H at 3 bohr from a hard wall, in a magnetic field of 4: a lower bound from the local energy, built term by term

An electron moves at distance r from a nucleus of charge 1 fixed at the origin. A magnetic field of strength 4 is parallel to z. In the symmetric gauge, and with spin left out, it adds 4²/8 times the squared distance from the axis. A hard wall confines it to z ≥ −3. E is the lowest level with angular momentum 0 about the z axis. In atomic units
  H = −∇²/2 + V, with V = 2(r² − z²) − 1/r.
A large variational calculation gives E ≈ 0.72039 (computed). The task is to prove a lower bound without a basis set.

The configurations are |z| ≤ r with z ≥ −3. The lowest state is unique and has no nodes, so it is a function of r and z. With Δ = ∇²,
  |∇r|² = 1, |∇z|² = 1, ∇r·∇z = z/r, Δr = 2/r, Δz = 0.

The local energy of φ = exp(−S) is
  W = Hφ/φ = V + ΔS/2 − |∇S|²/2.
For any state ψ of this form, integration by parts gives ⟨ψ|H − W|ψ⟩ = ∫|∇ψ − ψ∇φ/φ|²/2 ≥ 0, so E ≥ inf W (Barta's inequality). Here S must be finite inside the region. It may have cusps, but no kink across a surface, which would add a delta function to W. W is concave in the coefficients of S, so optimizing them is a convex problem with one constraint for each configuration, and only a few constraints are active. Adding a multiple of f to S changes W at the rate Δf/2 − ∇S·∇f. It can raise the best bound by at most its coefficient times the sum of these rates, weighted by the active constraints' Lagrange multipliers. Limits are for ε → 0⁺. Where W diverges, the constraint is that its leading coefficient is not negative, and the rates are those of that coefficient. The rates use the printed coefficients. Multipliers and optimized values are only computed. The multipliers add up to 1, apart from those where W diverges, and negligible ones are left out. “Proved” means that W ≥ the bound, with its denominators cleared, was verified rigorously for all configurations by Bernstein subdivision. Proved bounds are rounded down, and the gaps and their percentages come from the bounds and E as printed.

Start with S = αr + βz + γ ln(3 + z), for which
  W = (α − 1)/r + 2(r² − z²) − α²/2 − γ/(2(3 + z)²) − (β + γ/(3 + z))²/2 − αz(β + γ/(3 + z))/r.
With γ = 0, β = 0 and α = 1, E ≥ −0.5 is proved, which leaves a gap of 1.2 to the computed E.
At the optimum, the active constraints are:
  (1) r = 1, z = −1 (along −z): multiplier 0.5
  (2) r = 1, z = 1 (along +z): multiplier 0.5
  (3) r = 3, z = ε − 3 (at the wall, along −z): ε²W → −γ²/2 − γ/2, multiplier 0.094
Constraint (1) lies on r = −z, where
  W = (1 − α)/z − γ/(2(3 + z)²) − (α − β − γ/(3 + z))²/2.

Each new term comes from a scan of simple ones, with constants sized from the variational wave function. Every candidate in turn is added, with all the coefficients roughly optimized, and one is picked by how much of the gap it closes, with a penalty for a long Δf. The other candidates shown are sampled afterwards, favouring those that gain, but leaving out any that beat it or nearly tie. Pairs of the candidates shown are tried too, though some may be skipped. A pair is kept only if it looks clearly better than those tried that include the term picked and have no tiny coefficient. The search also tries dropping a term that it added earlier, or changing any constant in it. These tries are reported only when they are adopted.

Round 1. About 50 candidates are tried for a term δf, including these:
  f = z²/(2 + r)², Δf = 2/(2 + r)² − 12z²/(r(2 + r)³) + 6z²/(2 + r)⁴.
  f = z/(1 + r²), Δf = 8r²z/(1 + r²)³ − 10z/(1 + r²)².
  f = r(r² − z²)/(0.3 + r), Δf = 10r/(0.3 + r) − 6z²/(r(0.3 + r)) − 8r²/(0.3 + r)² + 8z²/(0.3 + r)² + 2r³/(0.3 + r)³ − 2rz²/(0.3 + r)³.
  f = ln(2 + r), Δf = 2/(r(2 + r)) − 1/(2 + r)².
  f = z(r² − z²)/(0.3 + r)², Δf = 4z/(0.3 + r)² − 16rz/(0.3 + r)³ + 16z³/(r(0.3 + r)³) + 6r²z/(0.3 + r)⁴ − 6z³/(0.3 + r)⁴.
  f = (r² − z²)/(3 + r²), Δf = 4/(3 + r²) − 14r²/(3 + r²)² + 14z²/(3 + r²)² + 8r⁴/(3 + r²)³ − 8r²z²/(3 + r²)³.
One more from the sample is left out, because its weighted sum of rates is unreliable.
With all the coefficients optimized again:
  f | rates at (1), (2), (3) | weighted sum | best δ | bound
  z²/(2 + r)² | −0.22, −0.22, 0 | −0.22 | −2.1 | −0.44
  z/(1 + r²) | 0.75, −0.75, 0 | 0 | no gain (meaning under about 1% of what is left to gain)
  r(r² − z²)/(0.3 + r) | 1.5, 1.5, 0 | 1.5 | 0.77 | 0.60
  ln(2 + r) | −0.056, −0.056, 0 | −0.056 | no gain
  z(r² − z²)/(0.3 + r)² | −1.2, 1.2, 0 | 0 | no gain
  (r² − z²)/(3 + r²) | 0.5, 0.5, 0 | 0.5 | 3.0 | −0.24
Keep r(r² − z²)/(0.3 + r), so that S = αr + βz + γ ln(3 + z) + δr(r² − z²)/(0.3 + r).
With δ = 0.77, γ = −0.3, β = 0.1 and α = 1.15, E ≥ 0.592 is proved, which leaves a gap of 0.13.
At the optimum, the active constraints are:
  (1) r = 0.89, z = 0.03 (at 88° to +z): multiplier 0.44
  (2) r = 0.44, z = 0.44 (along +z): multiplier 0.28
  (3) r = 0.44, z = −0.44 (along −z): multiplier 0.24
  (4) r = 2.3, z = −2.3 (along −z): multiplier 0.04
Constraint (2) lies on r = z, where
  W = (α − 1)/z − γ/(2(3 + z)²) + 2δz/(0.3 + z) − (α + β + γ/(3 + z))²/2.

Round 2. About 50 candidates are tried for a term ηf, including these:
  f = z²/(1 + r), Δf = 2/(1 + r) − 6z²/(r(1 + r)²) + 2z²/(1 + r)³.
  f = z²/(0.3 + r)², Δf = 2/(0.3 + r)² − 12z²/(r(0.3 + r)³) + 6z²/(0.3 + r)⁴.
  f = 1/(0.3 + r + z), Δf = −2/(r(0.3 + r + z)²) + 4/(0.3 + r + z)³ + 4z/(r(0.3 + r + z)³).
  f = z²/(0.3 + r), Δf = 2/(0.3 + r) − 6z²/(r(0.3 + r)²) + 2z²/(0.3 + r)³.
With all the coefficients optimized again:
  f | rates at (1), (2), (3), (4) | weighted sum | best η | bound
  z²/(1 + r) | 0.53, −0.48, −0.48, −1.5 | −0.076 | no gain
  z²/(0.3 + r)² | 0.70, −3.5, −3.5, −0.41 | −1.5 | −0.039 | 0.632
  1/(0.3 + r + z) | 2.0, 2.5, −25, −4.8 | −4.6 | −0.0026 | 0.604
  z²/(0.3 + r) | 0.84, −1.6, −1.6, −1.8 | −0.53 | −0.037 | 0.606
Keep z²/(0.3 + r)², so that S = αr + βz + γ ln(3 + z) + δr(r² − z²)/(0.3 + r) + ηz²/(0.3 + r)².
With η = −0.04, δ = 0.77, γ = −0.44, β = 0.15 and α = 1.081, E ≥ 0.629 is proved, which leaves a gap of 0.091.
At the optimum, the active constraints are:
  (1) r = 0.7, z = 0.026 (at 88° to +z): multiplier 0.78
  (2) r = 0.25, z = 0.25 (along +z): multiplier 0.11
  (3) r = 2.4, z = −2.4 (along −z): multiplier 0.06
  (4) r = 0.25, z = −0.25 (along −z): multiplier 0.05

Round 3. About 45 candidates are tried for a term ζf, including these:
  f = r(r² − z²)/(2 + r), Δf = 4(10r² − 6z² + 6r³ − 2rz² + r⁴)/(r(2 + r)³).
  f = (r² − z²)/(3 + r²).
  f = ln(3 + r²), Δf = 6/(3 + r²) − 4r²/(3 + r²)².
  f = (r² − z²)/(2 + r), Δf = 4(4r + r² + 3z² + rz²)/(r(2 + r)³).
  f = r(r² − z²)/(1 + r), Δf = 2(5r² − 3z² + 6r³ − 2rz² + 2r⁴)/(r(1 + r)³).
  f = z³/(2 + r)³, Δf = 6z/(2 + r)³ − 24z³/(r(2 + r)⁴) + 12z³/(2 + r)⁵.
  f = 1/(3 + r + z), Δf = −2/(r(3 + r + z)²) + 4/(3 + r + z)³ + 4z/(r(3 + r + z)³).
With all the coefficients optimized again:
  f | rates at (1), (2), (3), (4) | weighted sum | best ζ | bound
  r(r² − z²)/(2 + r) | 0.076, 0.22, 1.1, 0.22 | 0.16 | 0.41 | 0.677
  (r² − z²)/(3 + r²) | −0.36, 0.65, 0.23, 0.65 | −0.16 | −0.39 | 0.680
  ln(3 + r²) | −0.0022, 0.79, −0.72, 0.79 | 0.081 | 0.20 | 0.642
  (r² − z²)/(2 + r) | −0.40, 0.89, 0.45, 0.89 | −0.14 | −0.46 | 0.673
  r(r² − z²)/(1 + r) | −0.0020, 0.4, 1.4, 0.4 | 0.15 | 0.47 | 0.673
  z³/(2 + r)³ | 0.0040, 0.023, 0.20, −0.023 | 0.017 | 0.57 | 0.637
  1/(3 + r + z) | 0.081, −0.060, −0.046, −0.44 | 0.032 | 0.43 | 0.638
Keep (r² − z²)/(3 + r²), so that S = αr + βz + γ ln(3 + z) + δr(r² − z²)/(0.3 + r) + ηz²/(0.3 + r)² + ζ(r² − z²)/(3 + r²).
With ζ = −0.4, η = −0.071, δ = 0.867, γ = −0.4, β = 0.13 and α = 1.139, E ≥ 0.677 is proved, which leaves a gap of 0.043.
At the optimum, the active constraints are:
  (1) r = 1.05, z = 0.03 (at 88° to +z): multiplier 0.27
  (2) r = 0.3, z = 0 (at 90° to +z): multiplier 0.21
  (3) r = 0.64, z = 0.64 (along +z): multiplier 0.19
  (4) r = 0.66, z = −0.66 (along −z): multiplier 0.16
  (5) r = 0.69, z = 0.04 (at 87° to +z): multiplier 0.14
  (6) r = 2.4, z = −2.4 (along −z): multiplier 0.03
Constraint (2) lies on z = 0, where
  W = (α − 1)/r − γ/18 − (β + γ/3)²/2 + 2r² + 2ζ/(3 + r²) − 7ζr²/(3 + r²)² + 4ζr⁴/(3 + r²)³ + 5δr/(0.3 + r) + η/(0.3 + r)² − 4δr²/(0.3 + r)² + δr³/(0.3 + r)³ − (α + 2ζr/(3 + r²) − 2ζr³/(3 + r²)² + 3δr²/(0.3 + r) − δr³/(0.3 + r)²)²/2.

Round 4. About 40 candidates are tried for a term κf, including these:
  f = ln(3 + r²).
  f = z²/(0.3 + r²), Δf = 2/(0.3 + r²) − 14z²/(0.3 + r²)² + 8r²z²/(0.3 + r²)³.
  f = ln(2 + r).
  f = r²/(2 + r), Δf = 6/(2 + r) − 6r/(2 + r)² + 2r²/(2 + r)³.
  f = 1/(0.3 + r − z), Δf = −2/(r(0.3 + r − z)²) + 4/(0.3 + r − z)³ − 4z/(r(0.3 + r − z)³).
  f = 1/(3 + r + z).
  f = z/(3 + r²), Δf = 8r²z/(3 + r²)³ − 10z/(3 + r²)².
With all the coefficients optimized again:
  f | rates at (1), (2), (3), (4), (5), (6) | weighted sum | best κ | bound
  ln(3 + r²) | −0.71, 0.68, 0.39, 0.36, 0.0064, −0.72 | 0.062 | 0.077 | 0.682
  z²/(0.3 + r²) | 0.71, 2.6, −3.3, −3.2, 1.3, −0.40 | −0.23 | −0.013 | 0.682
  ln(2 + r) | −0.58, 0.75, 0.093, 0.067, −0.26, −0.31 | −0.016 | −0.42 | 0.683
  r²/(2 + r) | −0.78, 0.80, 0.40, 0.37, −0.023, −0.95 | 0.061 | 0.092 | 0.682
  1/(0.3 + r − z) | 1.7, 3.9, −17, 1.2, 2.7, 0.14 | −1.4 | −0.00067 | 0.680
  1/(3 + r + z) | 0.13, −0.12, 0.089, −0.17, 0.082, −0.046 | 0.0097 | 0.18 | 0.680
  z/(3 + r²) | −0.0058, 0.0011, −0.50, 0.50, −0.025, 0.014 | −0.019 | −0.094 | 0.681
Keep ln(2 + r), so that S = αr + βz + γ ln(3 + z) + δr(r² − z²)/(0.3 + r) + ηz²/(0.3 + r)² + ζ(r² − z²)/(3 + r²) + κ ln(2 + r).
With κ = −0.4, ζ = −0.37, η = −0.067, δ = 0.836, γ = −0.2, β = 0.065 and α = 1.312, E ≥ 0.681 is proved, which leaves a gap of 0.039.
At the optimum, the active constraints are:
  (1) r = 0.97, z = 0.02 (at 89° to +z): multiplier 0.42
  (2) r = 0.76, z = 0.76 (along +z): multiplier 0.22
  (3) r = 0.82, z = −0.82 (along −z): multiplier 0.2
  (4) r = 0.2, z = 0 (at 90° to +z): multiplier 0.14
  (5) r = 2.2, z = −2.2 (along −z): multiplier 0.02

Round 5. About 35 candidates are tried for a term νf, including these:
  f = z³/(2 + r)³.
  f = z/(1 + r²).
  f = z/(3 + r²).
  f = z²/(0.3 + r²).
  f = z²/(1 + r)², Δf = 2/(1 + r)² − 12z²/(r(1 + r)³) + 6z²/(1 + r)⁴.
  f = 1/(0.3 + r + z).
One more from the sample is left out, because its weighted sum of rates is unreliable.
With all the coefficients optimized again:
  f | rates at (1), (2), (3), (4), (5) | weighted sum | best ν | bound
  z³/(2 + r)³ | 0.0023, −0.063, 0.074, 0, 0.18 | 0.0055 | no gain
  z/(1 + r²) | −0.00433, −1.28, 1.13, 0.00160, −0.0485 | −0.058 | no gain
  z/(3 + r²) | −0.0056, −0.48, 0.46, 0.00055, 0.049 | −0.015 | no gain
  z²/(0.3 + r²) | 0.81, −2.8, −2.6, 2.9, −0.47 | −0.40 | −0.024 | 0.691
  z²/(1 + r)² | 0.26, −0.65, −0.65, 0.69, −0.35 | −0.074 | −0.090 | 0.688
  1/(0.3 + r + z) | 1.8, 0.96, −14, 1.0, −5.1 | −1.8 | −0.0021 | 0.686
Keep z²/(0.3 + r²), so that S = αr + βz + γ ln(3 + z) + δr(r² − z²)/(0.3 + r) + ηz²/(0.3 + r)² + ζ(r² − z²)/(3 + r²) + κ ln(2 + r) + νz²/(0.3 + r²).
With ν = −0.024, κ = −0.5, ζ = −0.42, η = −0.045, δ = 0.837, γ = −0.1, β = 0.0334 and α = 1.361, E ≥ 0.69 is proved, which leaves a gap of 0.030.

In all, S = 1.361r + 0.0334z − 0.1 ln(3 + z) + 0.837r(r² − z²)/(0.3 + r) − 0.045z²/(0.3 + r)² − 0.42(r² − z²)/(3 + r²) − 0.5 ln(2 + r) − 0.024z²/(0.3 + r²)
gives E ≥ 0.69. The gap is 2.5% of the first one. Optimized, all the terms give 0.691, and leaving out one that was added earlier would give:
  without r(r² − z²)/(0.3 + r): −0.02
  without z²/(0.3 + r)²: 0.664
  without (r² − z²)/(3 + r²): 0.648
  without ln(2 + r): 0.682